A sum of squares for the transverse-field Ising model on an infinite chain with third-neighbour bonds

Each site has a spin ½ with Pauli matrices X, Y, Z, and a string is a product of these. H is the sum of h over all shifts of the site numbers. Enclose the ground-state energy per site, e₀, for
  (a) h = 3Z₁Z₂ + 3Z₁Z₄ − X₁
  (b) h = −3Z₁Z₂ − 3Z₁Z₄ − 2X₁

Bounds are rounded outwards (lower ones down, upper ones up). Unless stated otherwise, percentages come from the rounded numbers as printed.

(a) Giving each term its own lowest eigenvalue, e₀ ≥ −7. The aim is to write the energy as a constant plus squares A†A, whose means cannot be negative. H is unchanged by shifts. Average the ground state over them, and write ≃ between operators that then have equal means. In A†A, two strings with real coefficients leave a cross term only if they commute, and a relative factor i reverses that. Take
  A₁ = 6Z₁Z₂ − iZ₁Y₂ + 3Z₁Z₃ + 3Z₁Z₅
    A₁†A₁ = 55 − 12X₂ + 36Z₂Z₃ + 36Z₂Z₅ + 18Z₃Z₅ ≃ 55 − 12X₁ + 36Z₁Z₂ + 36Z₁Z₄ + 18Z₁Z₃
Let W = A₁†A₁, and compare it with the energy term by term:
operator | coefficient in W | in 12h
Z₁Z₂ | 36 | 36
Z₁Z₄ | 36 | 36
X₁ | −12 | −12
Z₁Z₃ | 18 | 0
1 | 55 | 0
So 12h ≃ W − 55 − 18Z₁Z₃. As ⟨W⟩ ≥ 0 and no string's mean exceeds 1 in size, e₀ ≥ (−55 − 18)/12 = −73/12 ≥ −6.0834.

For an upper bound, take the uniform mixture with Z₁Z₂ = Z₂Z₃ = −1, repeated every two sites. Only products of the fixed strings have nonzero means, so ⟨Z₁Z₄⟩ = ⟨Z₂Z₅⟩ = −1, ⟨X₁⟩ = ⟨X₂⟩ = 0. The terms of h and of its shift by 1 give e₀ ≤ [3·(−1) + 3·(−1) + 3·(−1) + 3·(−1)]/2 = −6.

Hence −6.0834 ≤ e₀ ≤ −6, a gap of 1.4% of the trial energy's depth below the spectrum's mean (at 0). A ring of 12 sites gives −6.042 (uncertified).

(b) Term by term, e₀ ≥ −8. Average as before. Take
  A₁ = 3Z₂Z₅ + iY₂Z₃ − iY₂Z₅ − Z₁Z₅ − 2Z₃Z₅
    A₁†A₁ = 16 + 6X₂Z₃Z₅ − 6X₂ − 6Z₁Z₂ − 12Z₂Z₃ − 2Z₃Z₅ + 4Z₁Z₃ ≃ 16 + 6X₁Z₂Z₄ − 6X₁ − 18Z₁Z₂ + 2Z₁Z₃
  A₂ = 9 − 6Z₁Z₄ − 3Z₄Z₅ − 2X₄ − X₅ + iY₁Z₂
    A₂†A₂ = 132 − 108Z₁Z₄ − 54Z₄Z₅ − 36X₄ − 18X₅ + 36Z₁Z₅ + 12Z₁Z₄X₅ − 12X₁Z₂Z₄ + 4X₄X₅ ≃ 132 − 108Z₁Z₄ − 54Z₁Z₂ − 54X₁ + 36Z₁Z₅ + 12Z₁Z₄X₅ − 12X₁Z₂Z₄ + 4X₁X₂
  A₃ = 6 − X₁ + 2iZ₃Y₄ − 2iY₄Z₅ + 2iZ₄Y₅ − 6Z₁Z₅
    A₃†A₃ = 85 − 12X₁ − 72Z₁Z₅ − 8Z₃Z₅ − 8X₄X₅ − 24Z₁Z₄X₅ ≃ 85 − 12X₁ − 72Z₁Z₅ − 8Z₁Z₃ − 8X₁X₂ − 24Z₁Z₄X₅
Let W = 4A₁†A₁ + 2A₂†A₂ + A₃†A₃:
operator | in W | in 72h
Z₁Z₂ | 4·(−18) + 2·(−54) = −180 | −216
Z₁Z₄ | 2·(−108) = −216 | −216
X₁ | 4·(−6) + 2·(−54) − 12 = −144 | −144
X₁Z₂Z₄ | 4·6 + 2·(−12) = 0 | 0
Z₁Z₃ | 4·2 − 8 = 0 | 0
Z₁Z₅ | 2·36 − 72 = 0 | 0
Z₁Z₄X₅ | 2·12 − 24 = 0 | 0
X₁X₂ | 2·4 − 8 = 0 | 0
1 | 4·16 + 2·132 + 85 = 413 | 0
So 72h ≃ W − 413 − 36Z₁Z₂. Thus e₀ ≥ (−413 − 36)/72 = −449/72 ≥ −6.2362.

For an upper bound, start from the uniform mixture with Z₁Z₂ = Z₂Z₃ = 1, repeated every two sites. With c = cos θ and s = sin θ, U = exp(iθG/2) has U†PU = cP + i·sPG if P anticommutes with G. Apply U, with all its repeats, in turn for
  G = Z₂Y₃, c₁ = 40/41, s₁ = −9/41
  G = Z₁Y₂, c₂ = 40/41, s₂ = −9/41
Only products of the fixed strings have nonzero means in the starting state, so ⟨Z₁Z₂⟩ = ⟨Z₁Z₄⟩ = ⟨Z₂Z₃⟩ = ⟨Z₂Z₅⟩ = c₁c₂ = 1600/1681, ⟨X₁⟩ = −s₁c₂ = 360/1681, ⟨X₂⟩ = −c₁s₂ = 360/1681. The terms of h and of its shift by 1 give e₀ ≤ [−3·(1600/1681) − 3·(1600/1681) − 2·(360/1681) − 3·(1600/1681) − 3·(1600/1681) − 2·(360/1681)]/2 ≤ −6.1392.

Hence −6.2362 ≤ e₀ ≤ −6.1392, a gap of 1.6% of the trial energy's depth below the spectrum's mean (at 0). A ring of 12 sites gives −6.167. Of the unrounded lower bound's slack in that ring, in shares rounded to add up, the squares in turn hold 33%, 25%, 22%, and the leftover terms 20%.